The ³H terms of f¹⁰ with a reversed quadrupole force: a test of Hund's first rule by pair counting

Ten electrons occupy the 14 states of one l = 3 shell, without spin–orbit coupling. They interact with the Slater–Condon parameters F₂ = −10, F₄ = 9 and F₆ = 1 (F₂ = F²/225, F₄ = F⁴/1089, F₆ = F⁶/7361.64, and F⁰ is dropped). Bound E, the lowest of the four ³H terms, and compare it with the term that Hund's rules pick.

Bounds are rounded outwards (lower ones down, upper ones up). Gaps and percentages come from the printed numbers.

H = Σ V_λ n_λ, where n_λ counts the pairs of orbital angular momentum λ, and the V_λ for λ = 0, 1, … are
¹S: 60 F₂ + 198 F₄ + 1716 F₆ = 2898
³P: 45 F₂ + 33 F₄ − 1287 F₆ = −1440
¹D: 19 F₂ − 99 F₄ + 715 F₆ = −366
³F: −10 F₂ − 33 F₄ − 286 F₆ = −483
¹G: −30 F₂ + 97 F₄ + 78 F₆ = 1251
³H: −25 F₂ − 51 F₄ − 13 F₆ = −222
¹I: 25 F₂ + 9 F₄ + F₆ = −168
Hund's term ⁵I occurs once and contains the determinant with m = 3, …, −3 up and m = 3, 2, 1 down. That has n₀ = 3/7, n₁ = 30/7, n₂ = 15/7, n₃ = 32/3, n₄ = 27/7, n₅ = 379/21 and n₆ = 39/7, so E(⁵I) = −10983.

Minimizing ⟨H⟩ over mean n_λ ≥ 0, under conditions that every state obeys, bounds E from below. Of the 45 pairs, spin 1 makes Y = n₁ + n₃ + n₅ = S(S + 1)/2 + 3·10·8/8 = 31 triplets. L = 5 fixes X = 2 n₁ + 6 n₂ + 12 n₃ + 20 n₄ + 30 n₅ + 42 n₆ at 30 + 10·8·12 = 990. So E ≥ −32202, at n₁ = 132/7, n₅ = 85/7 and n₆ = 14. The squares of the charge and spin multipoles of rank k ≤ 6 can't be negative: G_k = 10 + 2 Σ R_k n_λ ≥ 0 and G′_k = 30 + 2 (Σ_(λ odd) − 3 Σ_(λ even)) R_k n_λ ≥ 0, with the 6j symbol R_k = 7(−1)^λ{3 3 λ; 3 3 k}. The four holes form pairs too. In a channel of w = 2λ + 1 (singlet) or 3(2λ + 1) (triplet) states, reordering the operators counts h_λ = n_λ + w(1 − 2·10/14) ≥ 0 of them, so n₀ ≥ 3/7, n₁ ≥ 27/7, n₂ ≥ 15/7, n₃ ≥ 9, n₄ ≥ 27/7, n₅ ≥ 99/7 and n₆ ≥ 39/7. With v particles unpaired (the seniority), the quasi-spin Casimir gives n₀ = (10 − v)(6 − v)/28. The levels divide into 1 with v = 2 and 3 with v = 4, so n₀ ≤ 8/7.

Each step imposes the violated condition that raises the bound most. Only the closest runners-up are named, and bounds come from the unrounded minima.
1. G₆ = 10 + (1716 n₀ − 1287 n₁ + 715 n₂ − 286 n₃ + 78 n₄ − 13 n₅ + n₆)/858 is −18.5 there. Imposing G₆ ≥ 0 gives E ≥ −22994, at n₁ ≈ 10.20, n₂ ≈ 6.73, n₅ ≈ 20.80 and n₆ ≈ 7.27. In its place, n₄ ≥ 27/7 would give −23038, G′₁ (which was −62) would give −25191 and n₃ ≥ 9 would give −27504.
2. Imposing n₄ ≥ 27/7 gives E ≥ −16247, at n₁ ≈ 9.44, n₂ ≈ 4.96, n₄ = 27/7, n₅ ≈ 21.56 and n₆ ≈ 5.18. In its place, G₄ (which was −3.4) would give −20638, n₃ ≥ 9 would give −21154 and G₃ (which was −16) would give −21324.
3. Imposing n₃ ≥ 9 gives E ≥ −14408, at n₁ ≈ 6.34, n₂ ≈ 2.87, n₃ = 9, n₄ = 27/7, n₅ ≈ 15.66 and n₆ ≈ 7.27. In its place, G₃ (which was −16) would give −14578.
4. Imposing n₀ ≥ 3/7 gives E ≥ −13214, at n₀ = 3/7, n₁ ≈ 6.552, n₂ ≈ 2.214, n₃ = 9, n₄ = 27/7, n₅ ≈ 15.448 and n₆ ≈ 7.500.
5. G′₁ = 30 + (36 n₀ − 11 n₁ + 27 n₂ − 6 n₃ + 6 n₄ + 3 n₅ − 27 n₆)/6 is −0.65 there. Imposing G′₁ ≥ 0 gives E ≥ −13140, at n₀ = 3/7, n₁ = 363/56, n₂ = 127/56, n₃ = 9, n₄ = 27/7, n₅ = 869/56 and n₆ = 417/56.
Now all 19 hold. The linear program's multipliers give a certificate, in which no term after the first is negative in this sector. Using Σ n_λ = 45,
H = −13140 + 1540 h₄ + 522 h₃ + 3297 h₀ + 114 G′₁ − 216 (Y − 31) + 34 (X − 990) ≥ −13140.

The best ³H vector in 11 determinants, with n_λ ≈ 0.47, 5.26, 2.68, 9.91, 3.91, 15.83, 6.94, gives E ≤ −11752. Its excess of 1388 over −13140 comes from the certificate's terms (multiplier times value in the unrounded state), led by 114·5.94 for G′₁ (49%), 522·0.908 for h₃ (34%), 3297·0.0450 for h₀ (11%) and 1540·0.0571 for h₄ (6%). The linear program (4 ms) leaves a gap of 180% of 769, that vector's distance to ⁵I. For O cubic in the fermion operators, O†O + OO† ≥ 0 has no three-body part. These T1 and T2 conditions (90 ms) raise the bound to −12493 (gap 96%).
So −1510 ≤ E − E(⁵I) ≤ −769, with the lower bound from the run with T1 and T2, whose own certificate isn't printed. The trial state proves that ⁵I isn't the ground term.

Lower and upper bounds on the lowest term of each of these types, measured from ⁵I:
term | how many | linear program | + T1, T2 | at most
³P | 3 | −2708 | −2239 | −1275
³D | 2 | −2640 | −2166 | −1147
³F | 4 | −2538 | −2025 | −255
³G | 3 | −2402 | −1801 | −396
³H | 4 | −2157 | −1510 | −769
³I | 2 | −1749 | −1152 | −338
³K | 2 | −1197 | −727 | 168
³L | 1 | −501 | −178 | 1729
³M | 1 | 282 | 812 | 1279